Temple's inequality by Wick ordering in two dimensions

(a) A particle in two dimensions has H = −∇² + V with V = x⁴/10 + x²y²/2 + y⁴/4 + x²y/4 + x² + 4y² (ħ²/2m = 1). E₀ is its lowest energy. Enclose E₀ from the mean and variance of H in a Gaussian.
(b) As in (a), with V = x⁴/10 + x²y²/2 + y⁴/4 + x²y/2 + x² + 4y².
(c) As in (a), with V = x⁴/10 + x²y²/2 + y⁴/4 + 2x²y + x² + 4y².

Bounds are rounded outwards (lower ones down, upper ones up), and energy variances are rounded up. Gaps and percentages come from the rounded numbers as printed.

(a) The ground state is unchanged by every reversal of coordinates that keeps V; let E₁ be the next such level. With V₀ = x² + 4y²,
  V − V₀ = (1/10)(x² + 5y/4)² + (1/4)(y² − 1)² + x²y²/2 + 11y²/32 − 1/4
V₀'s first such excited state is the one that grows as x² times its Gaussian, at 1 + 2 + 2 + 2 = 7, so E₁ ≥ 7 − 1/4 = 27/4 = ρ. If E₁ ≥ ρ, then (H − E₀)(H − ρ) ≥ 0, so a state of mean energy η < ρ and variance σ² gives Temple's bounds η − σ²/(ρ − η) ≤ E₀ ≤ η.

If a Gaussian φ² gives x the variance α, the Wick powers :x²: = x² − α, :x³: = x³ − 3αx and :x⁴: = x⁴ − 6αx² + 3α² are orthogonal, with ⟨(:xⁿ:)²⟩ = n!αⁿ. Mixed powers are their products. In them, the constant term of Hφ/φ is η and the rest gives σ².

Take φ = e^(−3x²/5 − 21y²/20), with variances (5/12, 5/21). Then
  Hφ/φ = x⁴/10 + x²y²/2 + y⁴/4 + x²y/4 − 11x²/25 − 41y²/100 + 33/10
    = (1/10):x⁴: + (1/2):x²y²: + (1/4):y⁴: + (1/4):x²y: − (149/2100):x²: + (653/4200):y²: + (5/48):y: + 223199/70560
  σ² = (1/10)²(625/864) + (1/2)²(625/15876) + (1/4)²(5000/64827) + (1/4)²(125/1512) + (149/2100)²(25/72) + (653/4200)²(50/441) + (5/48)²(5/21) ≤ 0.0342
with 29% of that from :x²y²:. So η = 223199/70560 and E₀ ≥ 223199/70560 − 0.0342/(27/4 − 223199/70560) > 3.1537.

So 3.1537 ≤ E₀ ≤ 3.1633, a gap of 0.30% of the zero-point energy. Numerically (uncertified) E₀ ≈ 3.15980. On the same scale the lower bound misses it by 0.19%, and the upper by 0.11%.

(b) With V₀ = x² + 4y²,
  V − V₀ = (1/10)(x² − 5/4)² + y⁴/4 + (1/2)(xy + x/2)² + x²/8 − 5/32
V₀'s first such excited state is the one that grows as x² times its Gaussian, at 1 + 2 + 2 + 2 = 7, so E₁ ≥ 7 − 5/32 > 34/5 = ρ.

Take φ = e^(−x²/2 − y²), with variances (1/2, 1/4). Then
  Hφ/φ = x⁴/10 + x²y²/2 + y⁴/4 + x²y/2 + 3
    = (1/10):x⁴: + (1/2):x²y²: + (1/4):y⁴: + (1/2):x²y: + (17/40):x²: + (5/8):y²: + (1/4):y: + 1019/320
  σ² = (1/10)²(3/2) + (1/2)²(1/16) + (1/4)²(3/32) + (1/2)²(1/8) + (17/40)²(1/2) + (5/8)²(1/8) + (1/4)²(1/4) ≤ 0.223
with 40% of that from :x²:. So η = 1019/320 and E₀ ≥ 1019/320 − 0.223/(34/5 − 1019/320) > 3.1226.

Take φ = e^(−3x²/5 − 11y²/10), with variances (5/12, 5/22). Then
  Hφ/φ = x⁴/10 + x²y²/2 + y⁴/4 + x²y/2 − 11x²/25 − 21y²/25 + 17/5
    = (1/10):x⁴: + (1/2):x²y²: + (1/4):y⁴: + (1/2):x²y: − (21/275):x²: − (1919/6600):y²: + (5/24):y: + 183761/58080
  σ² = (1/10)²(625/864) + (1/2)²(625/17424) + (1/4)²(1875/29282) + (1/2)²(125/1584) + (21/275)²(25/72) + (1919/6600)²(25/242) + (5/24)²(5/22) ≤ 0.0606
with 33% of that from :x²y:. So η = 183761/58080 and E₀ ≥ 183761/58080 − 0.0606/(34/5 − 183761/58080) > 3.1472.

So 3.1472 ≤ E₀ ≤ 3.1640, a gap of 0.53% of the zero-point energy. Numerically (uncertified) E₀ ≈ 3.15645. On the same scale the lower bounds 3.1226 and 3.1472 miss it by 1.1% and 0.29%, and the upper bounds 3.1844 and 3.1640 by 0.89% and 0.24%.

(c) With V₀ = 4x²/9 + 16y²/9,
  V − V₀ = (1/10)(x² + 5y)² + (1/4)(y² − 5/9)² + (1/2)(xy + x)² + x²/18 − 25/324
V₀'s first such excited state is the one that grows as x² times its Gaussian, at 2/3 + 4/3 + 4/3 + 4/3 = 14/3, so E₁ ≥ 14/3 − 25/324 > 9/2 = ρ.

Take φ = e^(−x²/2 − y²), with variances (1/2, 1/4). Then
  Hφ/φ = x⁴/10 + x²y²/2 + y⁴/4 + 2x²y + 3
    = (1/10):x⁴: + (1/2):x²y²: + (1/4):y⁴: + 2:x²y: + (17/40):x²: + (5/8):y²: + :y: + 1019/320
  σ² = (1/10)²(3/2) + (1/2)²(1/16) + (1/4)²(3/32) + 2²(1/8) + (17/40)²(1/2) + (5/8)²(1/8) + (1/4) ≤ 0.926
with 54% of that from :x²y:. So η = 1019/320 and E₀ ≥ 1019/320 − 0.926/(9/2 − 1019/320) > 2.48.

Take φ = e^(−2x²/3 − y²), with variances (3/8, 1/4). Then
  Hφ/φ = x⁴/10 + x²y²/2 + y⁴/4 + 2x²y − 7x²/9 + 10/3
    = (1/10):x⁴: + (1/2):x²y²: + (1/4):y⁴: + 2:x²y: − (77/180):x²: + (9/16):y²: + (3/4):y: + 6101/1920
  σ² = (1/10)²(243/512) + (1/2)²(9/256) + (1/4)²(3/32) + 2²(9/128) + (77/180)²(9/32) + (9/16)²(1/8) + (3/4)²(1/4) ≤ 0.533
with 53% of that from :x²y:. So η = 6101/1920 and E₀ ≥ 6101/1920 − 0.533/(9/2 − 6101/1920) > 2.77.

So 2.77 ≤ E₀ ≤ 3.18, a gap of 13% of the zero-point energy. Numerically (uncertified) E₀ ≈ 3.078. On the same scale the lower bounds 2.48 and 2.77 miss it by 19% and 10%, and the upper bounds 3.19 and 3.18 by 3.6% and 3.3%.